⁵⁷Co in the f7/2–p3/2 shell model with a Gaussian force, spin 5/2

⁵⁷Co is modelled as seven protons and ten neutrons outside an inert ⁴⁰Ca core, in the finite basis of the orbits 0f7/2 and 1p3/2 at ε = 0 and 2.1 MeV. They interact only through the force v exp(−r₁₂²/b²), for oscillator orbitals of length b, with v = −36, −24, 0 and 0 MeV in triplet-even, singlet-even, triplet-odd and singlet-odd states. Bound E, the lowest of the 508 levels with spin I = 5/2.

After allowing for any numerical error, bounds are rounded outwards (lower ones down, upper ones up). Gaps come from the printed numbers.

Diagonal elements of the interaction V, in MeV:
f7/2–f7/2, J = 0…7: −1.58, −1.42, −0.67, −1.04, −0.33, −1.00, −0.22, −2.33
f7/2–p3/2, J = 2…5: −1.00, −1.18, −0.57, −2.30 (T = 0) and −0.97, −0.18, −0.36, 0 (T = 1)
p3/2–p3/2, J = 0…3: −1.47, −1.39, −0.47, −2.10
Between J = 0 pairs in f7/2, p3/2, V ≈ [−1.58, −0.53; −0.53, −1.47].

Average over all determinants of protons (f7/2)⁷, neutrons (f7/2)⁸ (p3/2)². Pair counts times means of the unrounded V, isospin 0 then 1, are 31.5·(−1.5959) + 73.5·(−0.3848) for f7/2–f7/2, 7·(−1.3653) + 23·(−0.2949) for f7/2–p3/2 and 1·(−0.6356) for p3/2–p3/2. With Σε = 4.2, this centroid, taken without regard to spin, is −91.33.

H is the sum over 136 pairs of V + (ε₁ + ε₂)/16, whose lowest eigenvalues, with their (J, T), are at least −2.523 (5, 0), −2.329 (7, 0), −2.296 (3, 0) and −1.956 (0, 1). So E ≥ 136·(−2.523) ≥ −343.13. By Sasaki's bound one pair state holds at most (17 − 1)/2 = 8 pairs, so filling the multiplets gives E ≥ 88·(−2.523) + 48·(−2.329) ≥ −333.82.

Minimizing ⟨H⟩ over two-body density matrices that obey necessary conditions gives a lower bound. Coupled to good angular momentum, the matrix has 30 entries, with ⟨I²⟩ = 35/4 (which fixes the spin only on average) and ⟨T²⟩ ≥ 15/4. D, Q and G require ⟨O†O⟩ ≥ 0 for O = aa, a†a† and a†a, and T1 and T2 require ⟨O†O + OO†⟩ ≥ 0 for a†a†a† and a†a†a, in blocks labelled by the rank and isospin of O. Where a row's optimum clearly violates a block not yet imposed, one is named. The last row gives up isospin averaging, to fix exactly Z = 7 valence protons.
conditions | blocks, largest size | E ≥ | gap | violated eigenvalue | time
D | 12, 3 | −249.68 | 6003% | G(1, 0): −19 | 10 ms
DQ | 24, 3 | −113.36 | 820% | G(1, 0): −2.4 | 20 ms
DG | 28, 4 | −99.93 | 310% | Q(4, 0): −0.26 | 20 ms
DQG | 40, 4 | −96.71 | 187% | T2(5/2, 1/2): −0.17 | 30 ms
+T1 | 58, 12 | −96.53 | 180% | T2(3/2, 1/2): −0.16 | 60 ms
+T2 | 79, 34 | −95.02 | 123% | – | 0.2 s
+sharp Z | 86, 68 | −93.92 | 81% | – | 1 s
From above, diagonalization (3,965 states, 2 s) gives −91.79. So −93.92 ≤ E ≤ −91.79 MeV, with the lower bound from the +sharp Z row, whose own certificate isn't printed. Gaps to that upper bound are shares of 2.63 MeV, the depth of V's lowest eigenvalue.

In the trial state, the DQG certificate's squares make up its gap of 4.92 MeV (G 52%, Q 48%). Of its 16 G blocks, these matter most. Listed, from unrounded values, are the lowest eigenvalue at the DQ optimum, the MeV lost if the block is dropped, its squares' value in the trial state, and the main transitions in its leading square.
block | eigenvalue | loss | value | transitions
(3, 0) | −2.43 | 1.0 | 1.04 | 75% p3/2→p3/2, 17% f7/2→f7/2, 8% p3/2→f7/2
(5, 0) | −0.76 | 0.46 | 0.61 | 71% p3/2→f7/2, 20% f7/2→f7/2, 9% f7/2→p3/2
(2, 0) | −0.73 | 0.18 | 0.21 | 54% p3/2→f7/2, 31% p3/2→p3/2, 11% f7/2→f7/2
(2, 1) | −0.09 | 0.13 | 0.38 | 66% p3/2→f7/2, 17% p3/2→p3/2, 16% f7/2→f7/2
(4, 0) | −0.76 | 0.015 | 0.05 | 92% p3/2→f7/2, 8% f7/2→p3/2
(7, 0) | −0.22 | 0.013 | 0.16 | 100% f7/2→f7/2

The orbits' occupations (uncertified), and the number of pairs in the fullest J = 0 isotriplet:
optimum | f7/2 | p3/2 | pairs
DQ | 13.00 | 4.00 | 15.45
DQG | 13.82 | 3.18 | 3.72
+T1 | 13.51 | 3.49 | 3.76
+T2 | 14.78 | 2.22 | 2.98
diagonalization | 14.04 | 2.96 | 2.39

With ⟨H⟩ ≤ −91.79 added, the last rung proves that the lowest state has, on average, 11.87 to 15.01 nucleons in f7/2 and 1.99 to 5.13 in p3/2.